Exact dimer ground states of the spin-3/2 sawtooth chain

Each cell n ∈ ℤ has spins aₙ and bₙ of length 3/2 (ħ = 1), in that order. With Tₙ = aₙ + bₙ,

H = D + λV, D = Σₙ 0.5 Tₙ², V = Σₙ aₙ₊₁·Tₙ.

Singlets on these dimers have energy 0. Bracket the range −λ₋ ≤ λ ≤ λ₊ in which no state is lower.

Bounds are rounded outwards (lower ones down, upper ones up). Percentages come from the printed bounds.

If C is a spin, or a sum of spins, outside a dimer of total spin T, and has length at most ℓ, then −r T²/2 ≤ C·T ≤ ℓ T²/2, with r = 1 for ℓ = ½ and ℓ + 1 otherwise, the triplet being the worst case. H ≥ 0 as long as each dimer's term in D pays for its terms in λV.

For λ > 0, the terms of V, grouped by dimer, obey aₙ₊₁·Tₙ ≥ −(5/2) Tₙ²/2, so λ₊ ≥ 2/5. H is also the sum of the translates of

(5/12) T₁² + (1/12) T₂² + λ[a₂·T₁],

which on a₁…b₂ first turns negative at |λ| = 1.0000 for total spin 0, 0.4221 for 1, 0.6282 for 2 and 0.8928 for 3 (and no sooner for any other), so λ₊ ≥ 0.422.

Any state with ⟨λV⟩ < 0 wins once |λ| > ⟨D⟩/|⟨V⟩|. Trial states that gained little or nothing are left out. As a product state that repeats every cell, couple b₁ with a₂ to a singlet, so that ⟨b₁·a₂⟩ = −15/4. Per cell this has ⟨D⟩ = 15/4 and ⟨V⟩ = −15/4, so λ₊ ≤ 1. The best state of a finite run, with singlets elsewhere, gives λ₊ ≤ 0.7548 on a₁…b₂ (total spin 1) and 0.6239 on a₁…b₃ (1). Matrix-product states of bond dimension χ give λ₊ ≤ 0.9187/1.5089 ≤ 0.6089 (χ = 4), 0.7538/1.3626 ≤ 0.5533 (χ = 8) and 0.6860/1.2535 ≤ 0.5473 (χ = 16). Sharing each term among its copies in a cluster, equally or optimally, gives these lower bounds on λ₊:

best cluster tried of each length | equal shares | optimized | short of 0.5473 by | time
a₁b₁a₂ | 0.3999 | 0.3999 | 27% | 0.03 s
a₁…b₂ | 0.377 | 0.422 | 23% | 0.04 s
a₁…a₃ | 0.3999 | 0.502 | 8.3% | 0.06 s
a₁…b₃ | 0.415 | 0.503 | 8.1% | 0.7 s

So 0.503 ≤ λ₊ ≤ 0.5473. The lower bound comes from the row a₁…b₃, and the upper from the state with χ = 16, by separate certificates that are not printed.

For λ < 0, the terms of −V, grouped by dimer, obey −aₙ₊₁·Tₙ ≥ −(3/2) Tₙ²/2, so λ₋ ≥ 2/3.

As a product state that repeats every cell, point a₁, b₁ up. Per cell this has ⟨D⟩ = 6 and ⟨V⟩ = 9/2, so λ₋ ≤ 4/3. Finite runs give λ₋ ≤ 0.9615 on a₁…b₂ (total spin 1) and 0.8129 on a₁…b₃ (1). Matrix-product states give λ₋ ≤ 0.7834/1.0203 ≤ 0.7679 (χ = 8), 0.62456/0.82555 ≤ 0.7566 (χ = 16) and 0.63639/0.84362 ≤ 0.7544 (χ = 32). Clusters give these lower bounds on λ₋:

best cluster tried of each length | equal shares | optimized | short of 0.7544 by | time
a₁b₁a₂ | 0.666 | 0.666 | 12% | 0.02 s
b₁…a₃ | 0.666 | 0.666 | 12% | 0.03 s
a₁…a₃ | 0.666 | 0.692 | 8.3% | 0.09 s
b₁…a₄ | 0.666 | 0.692 | 8.3% | 0.5 s

So 0.692 ≤ λ₋ ≤ 0.7544. The lower bound comes from the row a₁…a₃, and the upper from the state with χ = 32, by separate certificates that are not printed.